H₂⁺ in a hard spheroid

Let r₁ and r₂ be the distances from z = −1 and z = 1 on the axis. An electron is kept to r₁ + r₂ < 4, with ψ = 0 on the boundary and H = −½∇² − 1/r₁ − 1/r₂, in atomic units. Enclose E, the lowest level with L_z = 1, in the 3D continuum.

Bounds are rounded outwards (lower ones down, upper ones up), as are the least and greatest ratios before they are added. Gaps come from the printed numbers.

Removing the wall and merging the charges gives E ≥ −1/2.

With ξ, η = (r₁ ± r₂)/2 and ψ = (x + iy) f(ξ)g(η), 2r₁r₂(H − ε)ψ/ψ = α(ξ) + β(η), where
  αf = (1 − ξ²)f″ − 4ξf′ − (2εξ² + 4ξ)f,
  βg = (η² − 1)g″ + 4ηg′ + 2εη²g.
For positive f and g that vanish at the wall, min α + min β ≥ 0 proves E ≥ ε, and max α + max β ≤ 0 proves E ≤ ε, since (H − ε)ψ/ψ then has one sign (Barta). Put ξ = 1 + t in f and η = 1 − 2t in g, with derivatives in t from now on. When a quotient's numerator and denominator are expanded in t^j(1 − t)^(n − j), it is a weighted mean of the ratios of their coefficients.

At ε = 1.57:
  αf = −(2t + t²)f″ − (4 + 4t)f′ − (7.14 + 10.28t + 3.14t²)f, and a finite α needs f″(1) = −(8/3)f′(1),
  f = (1 − t)(103 − 69t − 4t² + 11t³ − 2t⁴) = 103 − 172t + 65t² + 15t³ − 13t⁴ + 2t⁵,
  α = (−47.42 + 29.82t + 0.46t² + 15.24t³ − 6.24t⁴ − 13.98t⁵ + 6.28t⁶)/(103 − 69t − 4t² + 11t³ − 2t⁴),
  with ratios −47.42/103 ≈ −0.4604, −254.7/549 ≈ −0.4639, −561.74/1196 ≈ −0.4697, −633.12/1365 ≈ −0.4638, −370.86/862 ≈ −0.4302, −114.32/286 ≈ −0.3997, −15.84/39 ≈ −0.4062.
  βg = −(t − t²)g″ − (2 − 4t)g′ + (3.14 − 12.56t + 12.56t²)g,
  g = 3 + 4t − 2t² − 4t³ + 2t⁴,
  β = (1.42 + 2.88t + 9.16t² − 49.2t³ + 87.4t⁴ − 75.36t⁵ + 25.12t⁶)/(3 + 4t − 2t² − 4t³ + 2t⁴),
  with ratios 1.42/3 ≈ 0.4733, 11.4/22 ≈ 0.5182, 44.86/63 ≈ 0.7121, 44.64/88 ≈ 0.5073, 44.86/63 ≈ 0.7121, 11.4/22 ≈ 0.5182, 1.42/3 ≈ 0.4733.
Since −0.470 + 0.473 > 0, E ≥ 1.57.

At ε = 1.65:
  αf = −(2t + t²)f″ − (4 + 4t)f′ − (7.3 + 10.6t + 3.3t²)f,
  f = (1 − t)(86 − 55t − 7t² + 11t³ − 2t⁴) = 86 − 141t + 48t² + 18t³ − 13t⁴ + 2t⁵,
  α = (−63.8 + 41.9t − 9.7t² + 11.4t³ + 1.1t⁴ − 15.1t⁵ + 6.6t⁶)/(86 − 55t − 7t² + 11t³ − 2t⁴),
  with ratios −63.8/86 ≈ −0.742, −340.9/461 ≈ −0.739, −757.2/1008 ≈ −0.751, −884.4/1153 ≈ −0.767, −560.9/729 ≈ −0.769, −190.8/242 ≈ −0.788, −27.6/33 ≈ −0.836.
  βg = −(t − t²)g″ − (2 − 4t)g′ + (3.3 − 13.2t + 13.2t²)g,
  g = 3 + 4t − 2t² − 4t³ + 2t⁴,
  β = (1.9 + 1.6t + 8.2t² − 46t³ + 89t⁴ − 79.2t⁵ + 26.4t⁶)/(3 + 4t − 2t² − 4t³ + 2t⁴),
  with ratios 1.9/3 ≈ 0.633, 13/22 ≈ 0.591, 44.7/63 ≈ 0.710, 40.8/88 ≈ 0.464, 44.7/63 ≈ 0.710, 13/22 ≈ 0.591, 1.9/3 ≈ 0.633.
Since −0.73 + 0.71 < 0, E ≤ 1.65.

Polynomials fitted to flatten α and β do better, and are checked exactly. Numerical solutions guide the fits and each ε. The ranges are taken at ε ≈ E, and gaps are relative to the rise 2.11 above the free level for charge 2.
degree | range of α | range of β | lower | upper | relative gap | seconds
2 | 8.2 | 0.25 | 1.3 | 4.0 | 1.3 | 0.2
3 | 0.84 | 0.25 | 1.47 | 2.11 | 0.30 | 0.2
4 | 0.19 | 0.0070 | 1.581 | 1.646 | 0.031 | 0.2
6 | 7.5e-4 | 1.1e-4 | 1.60835 | 1.60862 | 1.3e-4 | 0.1
8 | 6.1e-6 | 9.5e-7 | 1.6084805 | 1.6084828 | 1.1e-6 | 0.2
11 | 5.1e-9 | 5.9e-9 | 1.6084816252 | 1.6084816286 | 1.6e-9 | 0.2
α and β approach the separation constants −0.5999 and 0.5999 (uncertified).

Scaling the wall and both foci together:
focus's z | lower | upper
0.7 | 4.26210 | 4.26211
0.9 | 2.18382 | 2.18383
1 | 1.60848 | 1.60849
1.4 | 0.49096 | 0.49097